# A lower bound that keeps the on-site repulsion, by freezing one spin at a time: the π electrons of acrylic acid

Acrylic acid (C₃H₄O₂, SMILES C=CC(=O)O, with its heavy atoms numbered from the left). Bond lengths in Å: C1–C2 1.33; C3–O4 1.20. We keep 6 electrons in 5 atom-centred combinations of RHF/6-31G* orbitals, and freeze the other 32. They are 1 = p(C1), 2 = p(C2), 3 = p(C3), 4 = p(O4), 5 = p(O5). Only the Coulomb integrals (pp|qq) are kept, and the mean field of the others is included in h.

H = Σ h_pq E_pq + ½ Σ (pq|rs) (E_pq E_rs − δ_qr E_ps), where E_pq = a†_p↑ a_q↑ + a†_p↓ a_q↓. It is defined by these rounded integrals, in units of 10 millihartree, with h_pq = h_qp and (pq|rs) = (qp|rs) = (rs|pq). Any others are zero.
h11 = −137, h22 = −165, h33 = −200, h44 = −200, h55 = −219, h12 = −15, h13 = 1, h14 = −1, h23 = −12, h24 = 2, h25 = 1, h34 = −18, h35 = −14, h45 = 2
(11|11) = 61, (11|22) = 34, (11|33) = 20, (11|44) = 18, (11|55) = 15, (22|22) = 62, (22|33) = 31, (22|44) = 21, (22|55) = 22, (33|33) = 67, (33|44) = 38, (33|55) = 35, (44|44) = 81, (44|55) = 23, (55|55) = 79

Proved bounds are rounded outwards, gaps and percentages come from the printed bounds, and a number after “at most” is rounded up. Means, estimates and other approximate numbers below are rounded one at a time, so a list of them can miss its exact total in the last digit, and one that shows as zero may just be small.

The aim is to bound the lowest energy E of 6 electrons from below, by an argument whose matrices have only one row for each orbital. Write n1 = E_11, T12 = E_12 + E_21 and so on, and |A|² = A†A.

## A trial state

For an upper bound use a Gutzwiller state ψ. Start from the determinant with these molecular orbitals, given as unnormalized combinations of orbitals 1 to 5:
two electrons in each of (−1, 0, 4, −2, 20), (−1, 0, 4, 10, 0) and (20, 15, 4, 0, 0)
Expand it in occupations of the original orbitals, and multiply each term by g_p for every doubly occupied p, with g = (0.45, 0.95, 0.9, 0.5, 0.65).
Summing exactly over its 81 determinants gives, for the occupations and the main hops,
⟨n1⟩ ≈ 0.95, ⟨n2⟩ ≈ 1.02, ⟨n3⟩ ≈ 0.76, ⟨n4⟩ ≈ 1.42, ⟨n5⟩ ≈ 1.84, ⟨T12⟩ ≈ 1.78, ⟨T23⟩ ≈ 0.46, ⟨T34⟩ ≈ 1.58, ⟨T35⟩ ≈ 0.86
The one-electron part of H has the mean −1213.234 and the repulsion 448.803, both rounded up, so E ≤ −764.43.

## Dropping the fluctuations

Measure the charges from round values near their means, δn = n − (1, 1, 0.8, 1.4, 1.8), and let W = ½ Σ (pp|qq) δn_p δn_q, summed over all p and q. Then
H − W = −637.22 − 4.3 n1 − 6.2 n2 − 12.7 n3 − 16.3 n4 − 19.1 n5 − 15 T12 + T13 − T14 − 12 T23 + 2 T24 + T25 − 18 T34 − 14 T35 + 2 T45
Call the matrix of this one-electron operator F. Its eigenvalues, rounded down and checked exactly, are −38.74, −20.64, −19.76, 2.44 and 18.07. The Coulomb matrix (pp|qq) is positive definite, so dropping W and filling the lowest levels gives Onsager's bound, E ≥ −637.22 − 2·38.74 − 2·20.64 − 2·19.76 = −795.5.

That is about 31.07 below the upper bound, and ⟨W⟩ in ψ accounts for 24.98 of it, because hopping keeps the charges fluctuating:
⟨δn1²⟩ ≈ 0.30, ⟨δn2²⟩ ≈ 0.32, ⟨δn3²⟩ ≈ 0.38, ⟨δn4²⟩ ≈ 0.31, ⟨δn5²⟩ ≈ 0.14

## How much on-site repulsion can be kept

The next argument can handle on-site terms ½ u_p δn_p², so take as much of them out of W as leaves the rest a sum of squares. Then Σ u_p c_p² can't exceed Σ (pp|qq) c_p c_q for any charges c that add up to zero. The tightest limits from moving one charge between two orbitals, along with the tightest for each orbital, are
u1 + u2 ≤ 55, u2 + u3 ≤ 67, u3 + u4 ≤ 72, u3 + u5 ≤ 76
W is smallest on a pattern of charges near c = (−3, 4, −3, 1, 1), which gives the limit 9 u1 + 16 u2 + 9 u3 + u4 + u5 ≤ 858.
Each unit of u_p gains about ½ ⟨δn_p²⟩, and the estimates here use unrounded values. Equal values can go up to about 23.6, for an estimated gain of 17.1. By this estimate, it is better to spend where the fluctuation is largest for its coefficient in these limits. Within the limits from every possible c, we maximize a weighted sum of the √(u_p + ū), where ū is the limit for equal values. We try weighting by the fluctuations, and then by how fast each u_p raises the next argument's bound, and keep the u with the higher bound. Tuning numerically gives
u = (22, 24, 13, 50, 58), with an estimated gain of 21.3.
With these values, the rest of W is smallest on a pattern of charges near c = (−1, 1, −1, 1, 0), which gives the limit u1 + u2 + u3 + u4 ≤ 111.
The δn add up to zero, so eliminate δn5 from W′ = W − ½ Σ u_p δn_p² and complete the square in each of the others in turn. The weights are about 15, 2.1, 1.1 and 0.84, all positive, so W′ ≥ 0, and dropping it leaves a Hubbard model.

## Freezing one spin at a time

Let z_p = n_p − 1 and s_pσ = 2 a†_pσ a_pσ − 1, which is ±1. Then ½ u_p z_p² = Δ_p (1 + s_p↑ s_p↓), with Δ = u/4. Following Langer and Mattis, give half of this interaction to each spin. The up electrons then move in a potential ±Δ_p that the down electrons set:
K↑ = Σ M_pq (a†_p↑ a_q↑ − ½ δ_pq), with M_pq = f_pq + δ_pq Δ_p s_p↓,
and likewise for K↓. Off the diagonal, f = F. On it, f_pp = F_pp − u_p z̄_p − μ − v_p, where z̄ = z − δn is roughly the mean of z, and μ is a chemical potential, which is tuned, and usually puts zero between the filled and empty eigenvalues of f, or near a half-filled one. The terms v_p z_p are held back to cancel ones that the squares will produce, so v is adjusted to match those, both before and after the squares are rounded. Take
Δ = (5.5, 6, 3.25, 12.5, 14.5)
z̄ = (0, 0, −0.2, 0.4, 0.8)
μ = −9
v = (0.9, −0.4, 0.7, −6.8, −12.5)
Then f has the diagonal (3.8, 3.2, −1.8, −20.5, −44). The constant gains tr F + Σ Δ + ½ Σ u z̄² + μ Σ z, and becomes −637.22 − 58.6 + 41.75 + 22.82 − 9 = −640.25. So
H ≥ K↑ + K↓ − 640.25 + 0.9 z1 − 0.4 z2 + 0.7 z3 − 6.8 z4 − 12.5 z5

For two vectors χ and φ, let C = Σ χ_p a_p↑ and B = Σ (Mφ)_p a_p↑. The s_p↓ commute with every a_q↑, so B†B + BB† is just |Mφ|², and the terms with six fermion operators cancel between these two squares:
|wC + B|² + |wC† − B†|² = w² |χ|² + |Mφ|² + w ([C†, B] + [B†, C])
If the χ and φ run over dual bases, the commutators add up to 4K↑. Since s² = 1, |Mφ|² = φ·Qφ + 2 Σ Δ_p φ_p (fφ)_p s_p↓, where Q = f² + Δ². So, dividing by 4w and adding the two spins,
K↑ + K↓ ≥ −Σ (w |χ|² + φ·Qφ/w)/2 − Σ r_p z_p, with r_p = Δ_p Σ φ_p (fφ)_p/w,
where the unlabelled sums run over the basis, and each member has its own w > 0. Call the first sum the cost. The lower triangle of Q, rounded, is
1: 272
2: −119, 420
3: 200, −82, 679
4: −31, 198, 348, 910
5: −31, 131, 593, 125, 2347

## Choosing the basis

The simplest choice makes χ = φ each orbital in turn, with w = √Q_pp. The cost is then about 16.5 + 20.5 + 26.1 + 30.2 + 48.4 = 141.7, which would give about −782.0 if the terms in z still cancelled. That wastes the off-diagonal part of Q. Replacing the basis vector φ⁽ᵏ⁾ by φ⁽ᵏ⁾ − x φ⁽ʲ⁾, and χ⁽ʲ⁾ by χ⁽ʲ⁾ + x χ⁽ᵏ⁾, keeps the bases dual. To second order it is best at x = Q_jk/(w_j (w_j + w_k)), where it gains Q_jk²/(2 w_j w_k (w_j + w_k)). These are the pairs with a Q_jk that is not rounded to zero, or the twelve largest if there are more, worked out from the unrounded Q.

| j, k | x | estimated gain |
| --- | --- | --- |
| 1, 2 | −0.20 | 0.57 |
| 1, 3 | 0.29 | 1.09 |
| 1, 4 | −0.04 | 0.02 |
| 1, 5 | −0.03 | 0.01 |
| 2, 3 | −0.09 | 0.13 |
| 2, 4 | 0.19 | 0.63 |
| 2, 5 | 0.09 | 0.13 |
| 3, 4 | 0.24 | 1.37 |
| 3, 5 | 0.31 | 1.87 |
| 4, 5 | 0.05 | 0.07 |

No basis can bring the cost below the trace of √Q, which is about 134.1. That is reached when Σ w χχᵀ = √Q, so take the χ from completing squares in √Q, which to first order gives the x above. We choose the basis before the last adjustment of v, and so with a Q slightly different from the one shown. The dual vectors φ form a triangular matrix. Round it to one decimal, move entries below its diagonal by 0.1 where that lowers the cost, and drop those that gain almost nothing. The χ are then the exact duals of the φ, and are shown rounded. Each w is near √(φ·Qφ/|χ|²), and each cost (w |χ|² + φ·Qφ/w)/2 is rounded up.

| φ | χ | φ·Qφ | w | cost |
| --- | --- | --- | --- | --- |
| (1, 0, 0, 0, 0) | (1, −0.2, 0.32, −0.13, −0.07) | 271.7 | 15 | 17.79 |
| (0.2, 1, 0, 0, 0) | (0, 1, −0.1, 0.26, 0.124) | 383.5 | 19 | 20.48 |
| (−0.3, 0.1, 1, 0, 0) | (0, 0, 1, 0.4, 0.46) | 578 | 21 | 28.17 |
| (0.2, −0.3, −0.4, 1, 0) | (0, 0, 0, 1, −0.1) | 619 | 25 | 25.01 |
| (0.2, −0.2, −0.5, 0.1, 1) | (0, 0, 0, 0, 1) | 1830 | 43 | 42.78 |

They give r ≈ (0.95, −0.45, 0.66, −6.81, −12.48). Since |z_p| ≤ 1, what is left of Σ (v_p − r_p) z_p is at least −0.17. Hence
E ≥ −640.25 − 17.79 − 20.48 − 28.17 − 25.01 − 42.78 − 0.17 = −774.65
which closes 67% of the gap between Onsager's bound and the upper bound.

## Where the slack is

The lower bound is at most 10.22 below the upper bound. Evaluating each nonnegative part in ψ shows where that slack lies.

| part | slack |
| --- | --- |
| W′, the repulsion that was dropped | 3.63 |
| the squares of the first row | 0.21 |
| the squares of the second row | 0.46 |
| the squares of the third row | 0.71 |
| the squares of the fourth row | 2.10 |
| the squares of the fifth row | 2.95 |
| rounding, and the leftover terms in z | 0.16 |

## Result

So −774.65 ≤ E ≤ −764.43 is proved for this Hamiltonian. The window is 10.22 wide (about 102 millihartree). Diagonalizing in floating point gives E ≈ −764.60, which isn't part of the proof.

# The same method for the out-of-plane π electrons of phenylacetylene with its C2–C3 bond stretched to 2.30 Å

Phenylacetylene (C₈H₆, SMILES C#Cc1ccccc1, with its heavy atoms numbered from the left), with its C2–C3 bond stretched from 1.42 to 2.30 Å. Bond lengths in Å: C1–C2 1.20; C3–C4, C5–C6, C6–C7, C3–C8 1.39; C4–C5, C7–C8 1.38. We keep 8 electrons in 8 atom-centred combinations of RHF/6-31G orbitals, and freeze the other 46. They are 1 = p(C1), 2 = p(C2), 3 = p(C3), 4 = p(C4), 5 = p(C5), 6 = p(C6), 7 = p(C7), 8 = p(C8). Only the Coulomb integrals (pp|qq) are kept, and the mean field of the others is included in h.

H = Σ h_pq E_pq + ½ Σ (pq|rs) (E_pq E_rs − δ_qr E_ps), where E_pq = a†_p↑ a_q↑ + a†_p↓ a_q↓. It is defined by these rounded integrals, in units of 10 millihartree, with h_pq = h_qp and (pq|rs) = (qp|rs) = (rs|pq). Any others are zero.
h11 = −134, h22 = −155, h33 = −204, h44 = −192, h55 = −184, h66 = −181, h77 = −184, h88 = −192, h12 = −18, h13 = 1, h23 = −3, h34 = −14, h35 = 1, h36 = −1, h37 = 1, h38 = −14, h45 = −14, h46 = 1, h47 = −1, h48 = 1, h56 = −14, h57 = 1, h58 = −1, h67 = −14, h68 = 1, h78 = −14
(11|11) = 63, (11|22) = 35, (11|33) = 15, (11|44) = 12, (11|55) = 9, (11|66) = 8, (11|77) = 9, (11|88) = 12, (22|22) = 63, (22|33) = 22, (22|44) = 16, (22|55) = 12, (22|66) = 10, (22|77) = 12, (22|88) = 16, (33|33) = 64, (33|44) = 32, (33|55) = 20, (33|66) = 18, (33|77) = 20, (33|88) = 32, (44|44) = 63, (44|55) = 33, (44|66) = 20, (44|77) = 18, (44|88) = 20, (55|55) = 63, (55|66) = 33, (55|77) = 20, (55|88) = 18, (66|66) = 63, (66|77) = 33, (66|88) = 20, (77|77) = 63, (77|88) = 33, (88|88) = 63

The aim is to bound the lowest energy E of 8 electrons from below, by an argument whose matrices have only one row for each orbital.

## A trial state

For an upper bound use a Gutzwiller state ψ. Start from the determinant with these molecular orbitals, given as unnormalized combinations of orbitals 1 to 8:
two electrons in each of (−1, 2, 50, 30, 0, −15, 0, 30), (0, 0, 0, 35, 50, 34, 0, −17), (0, 0, 0, −17, 0, 34, 50, 35) and (50, 39, 0, −1, 0, 1, 0, −1)
Expand it in occupations of the original orbitals, and multiply each term by g_p for every doubly occupied p, with g = (0.55, 0.85, 0.65, 0.65, 0.65, 0.65, 0.65, 0.65).
Summing exactly over its 4096 determinants gives, for the occupations and the main hops,
⟨n1⟩ ≈ 1.02, ⟨n2⟩ ≈ 0.98, ⟨n3⟩ ≈ 1.08, ⟨n4⟩ ≈ 0.99, ⟨n5⟩ ≈ 0.97, ⟨n6⟩ ≈ 1.00, ⟨n7⟩ ≈ 0.97, ⟨n8⟩ ≈ 0.99, ⟨T12⟩ ≈ 1.86, ⟨T34⟩ ≈ 1.24, ⟨T38⟩ ≈ 1.24, ⟨T45⟩ ≈ 1.26, ⟨T56⟩ ≈ 1.24, ⟨T67⟩ ≈ 1.24, ⟨T78⟩ ≈ 1.26
The one-electron part of H has the mean −1563.42 and the repulsion 602.91, both rounded up, so E ≤ −960.51.

## Dropping the fluctuations

Measure the charges from round values near their means, δn = n − (1, 1, 1.1, 1, 0.9, 1, 1, 1), and let W = ½ Σ (pp|qq) δn_p δn_q, summed over all p and q. Then
H − W = −812.435 − 1.9 n1 + 0.5 n2 − 8.6 n3 − 9.6 n4 − 11.8 n5 − 9 n6 − 7.5 n7 − 8.1 n8 − 18 T12 + T13 − 3 T23 − 14 T34 + T35 − T36 + T37 − 14 T38 − 14 T45 + T46 − T47 + T48 − 14 T56 + T57 − T58 − 14 T67 + T68 − 14 T78
Its eigenvalues, rounded down and checked exactly, are −36.27, −23.58, −22.78, −18.63, 2.41, 3.21, 17.32 and 22.29. The Coulomb matrix (pp|qq) is positive definite, so dropping W and filling the lowest levels gives Onsager's bound, E ≥ −812.435 − 2·36.27 − 2·23.58 − 2·22.78 − 2·18.63 = −1014.955.

That is about 54.45 below the upper bound, and ⟨W⟩ in ψ accounts for 44.45 of it, because hopping keeps the charges fluctuating:
⟨δn1²⟩ ≈ 0.32, ⟨δn2²⟩ ≈ 0.32, ⟨δn3²⟩ ≈ 0.35, ⟨δn4²⟩ ≈ 0.35, ⟨δn5²⟩ ≈ 0.36, ⟨δn6²⟩ ≈ 0.35, ⟨δn7²⟩ ≈ 0.35, ⟨δn8²⟩ ≈ 0.35

## How much on-site repulsion can be kept

The next argument can handle on-site terms ½ u_p δn_p², so take as much of them out of W as leaves the rest a sum of squares. Then Σ u_p c_p² can't exceed Σ (pp|qq) c_p c_q for any charges c that add up to zero. The tightest limits from moving one charge between two orbitals, along with the tightest for each orbital, are
u1 + u2 ≤ 56, u3 + u4 ≤ 63, u3 + u8 ≤ 63, u4 + u5 ≤ 60, u5 + u6 ≤ 60, u6 + u7 ≤ 60, u7 + u8 ≤ 60
W is smallest on a pattern of charges near c = (0, 0, −1, 1, −1, 1, −1, 1), which gives the limit u3 + u4 + u5 + u6 + u7 + u8 ≤ 119.
Equal values can go up to about 19.6, for an estimated gain of 27.0. Tuning numerically gives
u = (30, 22, 18, 21, 18, 18, 18, 21), with an estimated gain of 28.4.
With these values, the rest of W is smallest on a pattern of charges near c = (1, −1, 1, −1, 1, −1, 1, −1), which gives the limit u1 + u2 + u3 + u4 + u5 + u6 + u7 + u8 ≤ 169.
The δn add up to zero, so eliminate δn8 from W′ = W − ½ Σ u_p δn_p² and complete the square in each of the others in turn. The weights are about 26, 2.0, 8.8, 10, 8.1, 8.4 and 1.2, all positive, so W′ ≥ 0, and dropping it leaves a Hubbard model.

## Freezing one spin at a time

Take
Δ = (7.5, 5.5, 4.5, 5.25, 4.5, 4.5, 4.5, 5.25)
z̄ = (0, 0, 0.1, 0, −0.1, 0, 0, 0)
μ = −7
v = (0, 0.5, −0.2, −0.2, −0.4, 0, 0.1, 0)
Then f has the diagonal (5.1, 7, −3.2, −2.4, −2.6, −2, −0.6, −1.1). The constant gains tr F + Σ Δ + ½ Σ u z̄² + μ Σ z, and becomes −812.435 − 56 + 41.5 + 0.18 = −826.755. So
H ≥ K↑ + K↓ − 826.755 + 0.5 z2 − 0.2 z3 − 0.2 z4 − 0.4 z5 + 0.1 z7

The lower triangle of Q, rounded, is
1: 407
2: −221, 412
3: 56, −29, 435
4: −14, 42, 48, 428
5: 1, −3, 219, 40, 422
6: −1, 3, −51, 221, 34, 419
7: 1, −3, 221, −53, 222, 6, 416
8: −14, 42, 30, 222, −52, 222, −6, 424

## Choosing the basis

The simplest choice makes χ = φ each orbital in turn, with w = √Q_pp. The cost is then about 20.2 + 20.3 + 20.9 + 20.7 + 20.5 + 20.5 + 20.4 + 20.6 = 164.1, which would give about −990.9 if the terms in z still cancelled. That wastes the off-diagonal part of Q. These are the pairs with a Q_jk that is not rounded to zero, or the twelve largest if there are more, worked out from the unrounded Q.

| j, k | x | estimated gain |
| --- | --- | --- |
| 1, 2 | −0.27 | 1.47 |
| 1, 3 | 0.07 | 0.09 |
| 3, 4 | 0.06 | 0.07 |
| 3, 5 | 0.25 | 1.35 |
| 3, 6 | −0.06 | 0.07 |
| 3, 7 | 0.26 | 1.39 |
| 4, 6 | 0.26 | 1.39 |
| 4, 7 | −0.06 | 0.08 |
| 4, 8 | 0.26 | 1.39 |
| 5, 7 | 0.26 | 1.44 |
| 5, 8 | −0.06 | 0.08 |
| 6, 8 | 0.26 | 1.42 |

No basis can bring the cost below the trace of √Q, which is about 153.3. That is reached when Σ w χχᵀ = √Q, so take the χ from completing squares in √Q, which to first order gives the x above.

| φ | χ | φ·Qφ | w | cost |
| --- | --- | --- | --- | --- |
| (1, 0, 0, 0, 0, 0, 0, 0) | (1, −0.3, 0.1, 0.01, 0.03, −0.01, 0.02, 0.01) | 407.3 | 19 | 21.19 |
| (0.3, 1, 0, 0, 0, 0, 0, 0) | (0, 1, 0, 0, 0, 0, 0, 0) | 316.4 | 18 | 17.79 |
| (−0.1, 0, 1, 0, 0, 0, 0, 0) | (0, 0, 1, 0.1, 0.3, −0.14, 0.236, 0.062) | 428.4 | 19 | 22.48 |
| (0, 0, −0.1, 1, 0, 0, 0, 0) | (0, 0, 0, 1, 0, 0.3, −0.07, 0.26) | 423 | 19 | 22.18 |
| (0, 0, −0.3, 0, 1, 0, 0, 0) | (0, 0, 0, 0, 1, 0.1, 0.21, −0.08) | 329.7 | 18 | 18.71 |
| (0, 0, 0.2, −0.3, −0.1, 1, 0, 0) | (0, 0, 0, 0, 0, 1, 0.1, 0.2) | 307.7 | 17 | 17.98 |
| (0, 0, −0.2, 0.1, −0.2, −0.1, 1, 0) | (0, 0, 0, 0, 0, 0, 1, 0) | 278.2 | 17 | 16.69 |
| (0, 0, −0.1, −0.2, 0.1, −0.2, 0, 1) | (0, 0, 0, 0, 0, 0, 0, 1) | 282.6 | 17 | 16.82 |

They give r ≈ (−0.065, 0.489, −0.202, −0.253, −0.435, −0.003, 0.079, −0.062). Since |z_p| ≤ 1, what is left of Σ (v_p − r_p) z_p is at least −0.26. Hence
E ≥ −826.755 − 21.19 − 17.79 − 22.48 − 22.18 − 18.71 − 17.98 − 16.69 − 16.82 − 0.26 = −980.855
which closes 63% of the gap between Onsager's bound and the upper bound.

## Where the slack is

The lower bound is at most 20.35 below the upper bound.

| part | slack |
| --- | --- |
| W′, the repulsion that was dropped | 16.05 |
| the squares of the first row | 0.16 |
| the squares of the second row | 0.33 |
| the squares of the third row | 0.74 |
| the squares of the fourth row | 0.63 |
| the squares of the fifth row | 0.62 |
| the squares of the sixth row | 0.56 |
| the squares of the seventh row | 0.49 |
| the squares of the eighth row | 0.45 |
| rounding, and the leftover terms in z | 0.30 |
| rounding of the total and of the rows above | 0.02 |

## Result

So, rounding outwards, −980.86 ≤ E ≤ −960.51 is proved for this Hamiltonian. The window is 20.35 wide (about 204 millihartree). Diagonalizing in floating point gives E ≈ −962.95, which isn't part of the proof.